Classical Heisenberg spins on the centred rectangular lattice, with J₁, J₂, J₄, J₅ and J₆

The infinite centred rectangular lattice consists of the integer points (x, y) with x + y even, with metric R² = x² + 2y². Each site has a classical unit vector S in three dimensions, and H = Σ J Sᵢ·Sⱼ, counting each pair once, with couplings labelled by symmetry class.

class | R² | example | pairs per site
1 | 3 | (0,0) to (1,1) | 2
2 | 4 | (0,0) to (2,0) | 1
4 | 11 | (0,0) to (3,1) | 2
5 | 12 | (0,0) to (2,2) | 2
6 | 16 | (0,0) to (4,0) | 1

Bound the ground-state energy per site, E₀, for (J₁, J₂, J₄, J₅, J₆) = (3, 1, 1, 2, −1), (12, −6, 3, −2, 2), (20, 16, −5, −4, 1) and (6, 2, −2, −1, 1).

Decimal bounds are rounded outwards (lower ones down, upper ones up). Gaps come from the printed bounds.

The Luttinger–Tisza method relaxes |S| = 1 on every site to ⟨|S|²⟩ = 1 on average. The energy is then a quadratic form in Fourier modes, so E₀ ≥ min λ(k), where λ is Λ = ½ Σ J e^(ik·r), summed over the separations r. Here k·r = ux + vy.
Λ = 2J₁ cos u cos v + J₂ cos 2u + 2J₄ cos 3u cos v + 2J₅ cos 2u cos 2v + J₆ cos 4u

Symmetric points of the zone give:
k₁ = (0°, 0°): 2J₁ + J₂ + 2J₄ + 2J₅ + J₆
k₂ = (90°, 90°): 2J₅ + J₆ − J₂
k₃ = (0°, 180°): J₂ + 2J₅ + J₆ − 2J₁ − 2J₄

For (3, 1, 1, 2, −1), in terms of each class's mean C = ⟨Sᵢ·Sⱼ⟩, the energy per site is E = 6C₁ + C₂ + 2C₄ + 4C₅ − C₆ ≥ −14. A squared sum of the spins a, b, c, … of a cluster is never negative, and averaging it over the cluster's symmetry images constrains these means. Brackets give the classes of its pairs. Elaborate squares can do better than simple ones, but are listed only where they match the best bound from λ.
On the 4-site cluster a (−1,−1), b (0,0), c (2,0), d (1,1) [ab, bd, cd in class 1; bc in 2; ac in 4; ad in 5], ⟨|2a + b + c + 2d|²⟩ = 10 + 12C₁ + 2C₂ + 4C₄ + 8C₅, so L₁ = 5 + 6C₁ + C₂ + 2C₄ + 4C₅ ≥ 0. So E + 6 = L₁ + (1 − C₆) ≥ 0.
In floating point, λ = 12, 2, −4 at the symmetric points. A numerical search suggests the line k = (0, q). Along it, with t = cos q, λ = 8t² + 8t − 4, which is least at t = −1/2, where it is −6. The least found is −6, at k = (0°, 120°).
Coplanar spins at azimuth k·r on the site at r, with k = (0°, 120°), all at polar angle 90° (as whenever none is given), have C = (−1/2, 1, −1/2, −1/2, 1) and E = −6. So E₀ = −6. Relative to the size of the upper bound, the gaps were 133% (bonds) and 0 (squares). The lower bound used only ⟨|S|²⟩ = 1, so it holds for every mode. The uniform mode has eigenvalue 12, so at magnetization M, E ≥ −6 + 18M², and a field h ≥ 36, which adds −hM, saturates the spins.

For (12, −6, 3, −2, 2), E = 24C₁ − 6C₂ + 6C₄ − 4C₅ + 2C₆ ≥ −42.
On the straight row a (−2,0), b (0,0), c (2,0) [ab, bc in 2; ac in 6], ⟨|2b − a − c|²⟩ = 6 − 8C₂ + 2C₆, so L₂ = 3 − 4C₂ + C₆ ≥ 0.
On (−2,0), (0,0), (1,1) [bc in 1; ab in 2; ac in 4], ⟨|a + b + 2c|²⟩ = 6 + 4C₁ + 2C₂ + 4C₄, so L₃ = 3 + 2C₁ + C₂ + 2C₄ ≥ 0. So E + 38 = 2L₂ + 2L₃ + 20(1 + C₁) + 2(1 + C₄) + 4(1 − C₅) ≥ 0.
Here λ = 22, 4, −38 at the symmetric points. The least found is −38, at k₃.
Collinear spins with k = (0°, 180°) have C = (−1, 1, −1, 1, 1) and E = −38. So E₀ = −38. The gaps were 11% (bonds) and 0 (squares).

For (20, 16, −5, −4, 1), E = 40C₁ + 16C₂ − 10C₄ − 8C₅ + C₆ ≥ −75.
On (0,0), (2,0), (1,1) [ac, bc in 1; ab in 2], L₄ = ⟨|a + b + c|²⟩ = 3 + 4C₁ + 2C₂ ≥ 0.
On (0,0), (1,1), (2,2) [ab, bc in 1; ac in 5], ⟨|a + 2b + c|²⟩ = 6 + 8C₁ + 2C₅, so L₅ = 3 + 4C₁ + C₅ ≥ 0.
On a (−2,0), b (2,0), c (1,1), d (0,2) [bc, cd in 1; ac in 4; ad, bd in 5; ab in 6], L₆ = ⟨|2a + b − c − d|²⟩ = 7 − 4C₄ − 6C₅ + 4C₆ ≥ 0.
On the parallelogram a (1,−1), b (0,0), c (4,0), d (3,1) [ab, cd in 1; ac, bd in 4; ad in 5; bc in 6], ⟨|c + d − a − b|²⟩ = 4 + 4C₁ − 4C₄ − 2C₅ − 2C₆, so L₇ = 2 + 2C₁ − 2C₄ − C₅ − C₆ ≥ 0. So E + 77/2 = 8L₄ + (1/3)L₅ + (5/6)L₆ + (10/3)L₇ + (1 + C₆) ≥ 0.
Here λ = 39, −23, −21 at the symmetric points. A numerical search suggests the line k = (q, 0). Along it, with t = cos q, λ = 8t⁴ − 40t³ + 8t² + 70t − 7, which is least at t = −0.6505. The least found is −36.7070, at k = (130.6°, 0°). A grid of N steps along each reciprocal period misses at most B(2π/N)²/8, where B sums bounds on Λ's second derivatives in those phases. With B = 162, the grids N = 8, 64, 8192 (refined only where needed, in interval arithmetic) have the least λ = −36.3553, −36.6795, −36.70698, and so prove E₀ ≥ −48.9, −36.88, −36.7070.
Coplanar spins with k = (130.6°, 0°) have C = (−0.650774, −0.152986, 0.849893, −0.152986, −0.953191) and E ≤ −36.7069. So −36.7070 ≤ E₀ ≤ −36.7069. The gaps were 104% (bonds), 4.9% (squares) and 0.00027% (Luttinger–Tisza, all from the grid and rounding).

For (6, 2, −2, −1, 1), E = 12C₁ + 2C₂ − 4C₄ − 2C₅ + C₆ ≥ −21. Better, E + 13 = L₄ + (4/3)L₅ + (1/3)L₆ + (4/3)L₇ + (1 + C₆) ≥ 0.
Here λ = 9, −3, −7 at the symmetric points. A numerical search suggests the line k = (q, 0). Along it, with t = cos q, λ = 8t⁴ − 16t³ − 8t² + 24t + 1, which is least at t = −0.7071. The least found is −12.3137, at k = (135°, 0°). With B = 52, the grids N = 8, 64, 8192 each have the least λ = −12.3137, and so prove E₀ ≥ −16.4, −12.377, −12.3138.
Coplanar spins with k = (135°, 0°) have C = (−0.70711, 0, 0.70711, 0, −1) and E ≤ −12.3137. So −12.3138 ≤ E₀ ≤ −12.3137. The gaps were 71% (bonds), 5.6% (squares) and 0.00081% (Luttinger–Tisza, all from the grid and rounding).